Glauber dynamics of the Ising model with mixed couplings on the diamond chain

Every site of the diamond chain (each hub site has 4 slanted bonds; each side site has 2 slanted bonds and 1 vertical bond) has a spin + or −. A configuration's weight has a factor 2 per slanted bond with equal spins and 3/5 per vertical bond with equal spins. At rate 1 each site is redrawn given the rest. Bound the generator's least nonzero decay rate Δ, for all large periodic systems whose length is a multiple of 6 cells.

All bounds and ranges are rounded outwards (lower limits down, upper ones up). The percentage width comes from the printed bounds.

Dobrushin's bound. A one-site difference between two coupled copies heals at rate 1. It spreads to a neighbour no faster than its influence, the total variation by which it changes that neighbour's law. So Δ ≥ 1 − Σ influence. Throughout, outside neighbours are treated as independent, even if shared or adjacent, which only adds cases. A site's law, as one neighbour (the partner) changes, with one row for each value of its odds:
other neighbours | odds +:− without the partner | P(+) if the partner is +, − | influence
hub site, slanted bond:
slanted +++ | 8:1 | 16/17, 4/5 | 12/85
slanted ++− | 2:1 | 4/5, 1/2 | 3/10
slanted +−− | 1:2 | 1/2, 1/5 | 3/10
slanted −−− | 1:8 | 1/5, 1/17 | 12/85
side site, slanted bond:
slanted +, vertical + | 6:5 | 12/17, 3/8 | 45/136
slanted +, vertical − | 10:3 | 20/23, 5/8 | 45/184
slanted −, vertical + | 3:10 | 3/8, 3/23 | 45/184
slanted −, vertical − | 5:6 | 5/8, 5/17 | 45/136
side site, vertical bond:
slanted ++ | 4:1 | 12/17, 20/23 | 64/391
slanted +− | 1:1 | 3/8, 5/8 | 1/4
slanted −− | 1:4 | 3/23, 5/17 | 64/391
Here weighting hub and side sites 4:3 multiplies each term by the neighbour's weight over the site's, and 1 − max(3·45/136, (8/3)·0.3 + 1·1/4) is −1/20, so it fails.

Pairs. Minus the generator is a sum H of projectors hₓ = 1 − (conditional average over site x), which commute unless adjacent, so H² ≥ H + Σ{h,h′} over bonds. Also {h,h′} ≥ −c(th + h′/t) for any t > 0, with c the two sites' maximal correlation given the rest. The largest distinct values:
bond | their odds without each other | joint weights | c²
slanted | 8:1, 6:5 | [[48,20], [3,5]] | 180²/(68·8·51·25) = 27/578
slanted | 8:1, 10:3 | [[80,12], [5,3]] | 180²/(92·8·85·15) = 27/782
slanted | 2:1, 6:5 | [[12,5], [3,5]] | 45²/(17·8·15·10) = 27/272
slanted | 2:1, 10:3 | [[20,3], [5,3]] | 45²/(23·8·25·6) = 27/368
vertical | 4:1, 4:1 | [[48,20], [20,3]] | 256²/(68·23·68·23) = 0.0268
vertical | 4:1, 1:1 | [[12,20], [5,3]] | 64²/(32·8·17·23) = 16/391
vertical | 1:1, 1:1 | [[3,5], [5,3]] | 16²/(8·8·8·8) = 1/16
So c ≤ 0.3151 on slanted bonds and 1/4 on vertical bonds. Then weighting hub and side sites 5:4 multiplies each term by the neighbour's weight over the site's, and 1 − max((16/5)·0.3151, (5/2)·0.3151 + 1·1/4) is about −0.038, so it fails.

The coefficient of h may depend on the other sites, which h leaves alone. An exact check shows {h,h′} + ah + a′h′ ≥ 0 with these a, listed by the site's odds without its partner, for partner +, −:
hub site, slanted bond: 8:1 → 0.233, 0.102; 2:1 → 0.277, 0.233; 1:2 → 0.233, 0.277; 1:8 → 0.102, 0.233
side site, slanted bond: 6:5 → 0.384, 0.404; 10:3 → 0.383, 0.278; 3:10 → 0.278, 0.383; 5:6 → 0.404, 0.384
side site, vertical bond: 4:1 → 0.164, 0.167; 1:1 → 0.251, 0.251; 1:4 → 0.167, 0.164
Over its bonds, a site's a add up, for example, to 0.102 + 3·0.277 = 0.933 amid slanted +++− (hub); 2·0.233 + 2·0.233 = 0.932 amid slanted ++−− (hub); 3·0.277 + 0.102 = 0.933 amid slanted +−−− (hub); 2·0.384 + 0.164 = 0.932 amid slanted ++, vertical + (side); 0.404 + 0.278 + 0.251 = 0.933 amid slanted +−, vertical + (side); 0.278 + 0.404 + 0.251 = 0.933 amid slanted +−, vertical − (side); 2·0.384 + 0.164 = 0.932 amid slanted −−, vertical − (side). The largest possible sum is 0.933, so Δ ≥ 0.067.

Clusters. A semidefinite program shares the products in H² among the bonds and the connected sets of k sites, so that each set's Σb{h,h′} + Σah is ≥ 0 for every boundary. Then Δ ≥ 1 − Σa, summed over the sets that contain a site.
k | shapes | boundary cases | Δ ≥ (each a constant) | Δ ≥ (each a depends on the neighbours) | unknowns in the latter | seconds
2 | 2 | 22 | fails (≈ −0.025) | 0.0690 | 22 | 0.04
3 | 3 | 81 | 0.250 | 0.295 | 76 | 0.1
4 | 3 | 148 | 0.282 | 0.303 | 114 | 0.9
5 | 5 | 364 | 0.298 | 0.308 | 189 | 17
Without the positive products of non-neighbours, k = 5 gives 0.301.

Upper bound. Δ ≤ ⟨H²⟩/⟨H⟩ for any test function. Take Σεₓuₓ, with u = 1, −1 on +, − and ε of one sign, of size 2:1 on hub and side sites. With dₓ = hₓuₓ, the ratio is 1 + 2Σ_bonds Re(ε*ε′)⟨dd′⟩/Σ_sites |ε|²⟨d²⟩. Each average lies between its extremes over all boundary conditions of a surrounding patch:
patch | ⟨d²⟩ hub | ⟨d²⟩ side | ⟨dd′⟩ slanted | ⟨dd′⟩ vertical | Δ ≤
6 sites (0.01 s) | 0.675 to 0.726 | 0.808 to 0.83 | −0.216 to −0.2 | 0.161 to 0.174 | 0.376
10 sites (0.02 s) | 0.693 to 0.7 | 0.817 to 0.82 | −0.209 to −0.206 | 0.166 to 0.169 | 0.334
14 sites (0.04 s) | 0.6959 to 0.6966 | 0.8186 to 0.8189 | −0.2075 to −0.2072 | 0.1673 to 0.1675 | 0.327
20 sites (0.8 s) | 0.69622 to 0.69625 | 0.818741 to 0.818748 | −0.207319 to −0.207312 | 0.167425 to 0.16743 | 0.326
Per cell, the last is 1 + (−16·0.207312 + 2·0.16743)/(4·0.69625 + 2·0.818748). So 0.308 ≤ Δ ≤ 0.326, a width of 5.5% of the upper bound.